Sums of squares for a spin-½ chain with XXX, XZ and ZX terms

Each site n ∈ ℤ has a spin ½, with Pauli matrices Xₙ, Yₙ, Zₙ, and

H = Σₙ [XₙXₙ₊₁Xₙ₊₂ − XₙZₙ₊₁ − ZₙXₙ₊₁].

Bound the ground-state energy per site, e, by writing H as a constant plus squares.

Bounds are rounded outwards (lower ones down, upper ones up), but values after ≈ are rounded to the nearest. Gaps come from the printed numbers.

Term by term, e ≥ −3. Anticommuting terms do better, with a term shared among its translates where that helps: (−0.5X₁Z₂ − 0.5X₂Z₃)² = 0.5 and (X₁X₂X₃ − 0.5Z₁X₂ − 0.5Z₂X₃)² = 1.5, so e ≥ −√0.5 − √1.5 ≥ −1.932.

A square A†A has a nonnegative mean, and a Pauli string's lies in [−1, 1]. Write ≃ for equality once summed over translates.
A = 5 − 3Z₁X₂ − 3Z₂X₃ + 3X₁X₂X₃ has A†A = 52 − 30Z₁X₂ − 30Z₂X₃ + 30X₁X₂X₃ ≃ 52 − 60Z₁X₂ + 30X₁X₂X₃.
B = 5 − 3X₁Z₂ − 3X₂Z₃ + 3X₂X₃X₄ has B†B = 52 − 30X₁Z₂ − 30X₂Z₃ + 30X₂X₃X₄ ≃ 52 − 60X₁Z₂ + 30X₁X₂X₃.
The summand of H is then ≃ (1/60) A†A + (1/60) B†B − 26/15, so e ≥ −26/15 ≈ −1.7333.

A better choice:
C = 12 − 7X₁Z₂ − 7X₂Z₃ + 4X₁X₂X₃ + 4X₂X₃X₄ has C†C = 274 − 168X₁Z₂ − 168X₂Z₃ + 32X₁X₄ + 96X₁X₂X₃ + 96X₂X₃X₄ ≃ 274 − 336X₁Z₂ + 32X₁X₄ + 192X₁X₂X₃.
D = 6 + iX₁Y₂ + iX₂Y₃ − 3Z₃X₄ − 3Z₄X₅ − iY₁X₃ + 3X₂X₃X₄ + X₃X₄X₅ has D†D = 67 − 42Z₃X₄ − 36Z₄X₅ + 6X₂X₅ + 30X₂X₃X₄ + 12X₃X₄X₅ − 6Y₁Y₃X₄ − 6X₁Z₂X₃X₄ − 2X₂Z₃X₄X₅ ≃ 67 − 78Z₁X₂ + 6X₁X₄ + 42X₁X₂X₃ − 6Y₁Y₃X₄ − 8X₁Z₂X₃X₄.
E = 5 + 5iX₁Y₂ − iX₂Y₃ − 2iY₂Z₃ − 2Z₃X₄ + 5iY₁X₃ + 10X₁X₂X₃ − 3X₂X₃X₄ has E†E = 193 − 100Z₁X₂ − 104Z₂X₃ − 26Z₃X₄ − 60X₁X₄ + 100X₁X₂X₃ − 26X₂X₃X₄ + 20Y₁Y₃X₄ + 30X₁Z₂X₃X₄ ≃ 193 − 230Z₁X₂ − 60X₁X₄ + 74X₁X₂X₃ + 20Y₁Y₃X₄ + 30X₁Z₂X₃X₄.
F = 1 − Z₃X₄ − Z₄X₅ − iY₁X₃ − X₁X₂X₃ + X₂X₃X₄ has F†F = 6 − 2Z₁X₂ − 2Z₃X₄ − 2Z₄X₅ − 2X₁X₄ − 2X₁X₂X₃ + 2X₂X₃X₄ − 2Y₁Y₃X₄ + 2X₁X₂X₃Z₄X₅ ≃ 6 − 6Z₁X₂ − 2X₁X₄ − 2Y₁Y₃X₄ + 2X₁X₂X₃Z₄X₅.
The summand of H is then ≃ 0.00298 C†C + 0.0065 D†D + 0.0021 E†E + 0.002 F†F − 1.66932 + 0.00128 X₁Z₂ + 0.002 Z₁X₂ − 0.00436 X₁X₄ − 0.00056 X₁X₂X₃ + 0.001 Y₁Y₃X₄ − 0.011 X₁Z₂X₃X₄ − 0.004 X₁X₂X₃Z₄X₅, so e ≥ −1.69352, after subtracting the sizes of the leftover strings.

Matrix-product states of bond dimension χ give e ≤ −1.5557 (χ = 2) and −1.5588 (χ = 4 to 32). From its unrounded means, the best has ⟨C†C⟩ = 20.5, ⟨D†D⟩ = 5.5, ⟨E†E⟩ = 7.3 and ⟨F†F⟩ = 0.99. With their weights these contribute 0.061 + 0.036 + 0.015 + 0.002 = 0.114 to its excess of about 0.135 over −1.69352, and the leftover strings the rest. The best product state found has −1.5174, which puts the correlation energy at about 0.0414. Gaps to −1.5588 below are fractions of that.

A semidefinite program finds the best squares built from all strings, of limited length, in a window of sites, with leftover terms of H bounded by their size:

most factors | most sites spanned | window | strings | e ≥ | gap | time
1 | 1 | 4 | 13 | −3 | 35× | 0.02 s
1 | 1 | 12 | 37 | −3 | 35× | 0.03 s
2 | 2 | 4 | 40 | −1.625 | 160% | 0.04 s
2 | 2 | 10 | 112 | −1.581 | 54% | 0.4 s
2 | 3 | 6 | 100 | −1.571 | 29% | 0.3 s
3 | 3 | 4 | 112 | −1.625 | 160% | 0.2 s
3 | 3 | 6 | 208 | −1.5680 | 22% | 2 s
2 | 3 | 10 | 184 | −1.5634 | 11% | 3 s

So −1.5634 ≤ e ≤ −1.5588. The lower bound comes from the row (2, 3, 10), by a separate certificate that is not printed. The row (2, 3, 6) falls from −1.571 to −1.576 when the squares may not use Xₙ anywhere, −1.574 without XₙXₙ₊₁, −1.573 without Yₙ, −1.573 without XₙYₙ₊₁, −1.573 without YₙXₙ₊₁, −1.572 without ZₙXₙ₊₁, −1.572 without XₙZₙ₊₁ and −1.572 without the identity. Other strings, which it uses no more than these, were not tested.

uncertified mean | best row's optimum | trial state
XₙXₙ₊₁Xₙ₊₂ | −0.582 | −0.601
XₙZₙ₊₁ | 0.491 | 0.479
ZₙXₙ₊₁ | 0.491 | 0.479
XₙXₙ₊₃ | 0.676 | 0.714
YₙYₙ₊₂Xₙ₊₃ | 0.054 | 0.045
XₙZₙ₊₁Xₙ₊₂Xₙ₊₃ | 0.334 | 0.363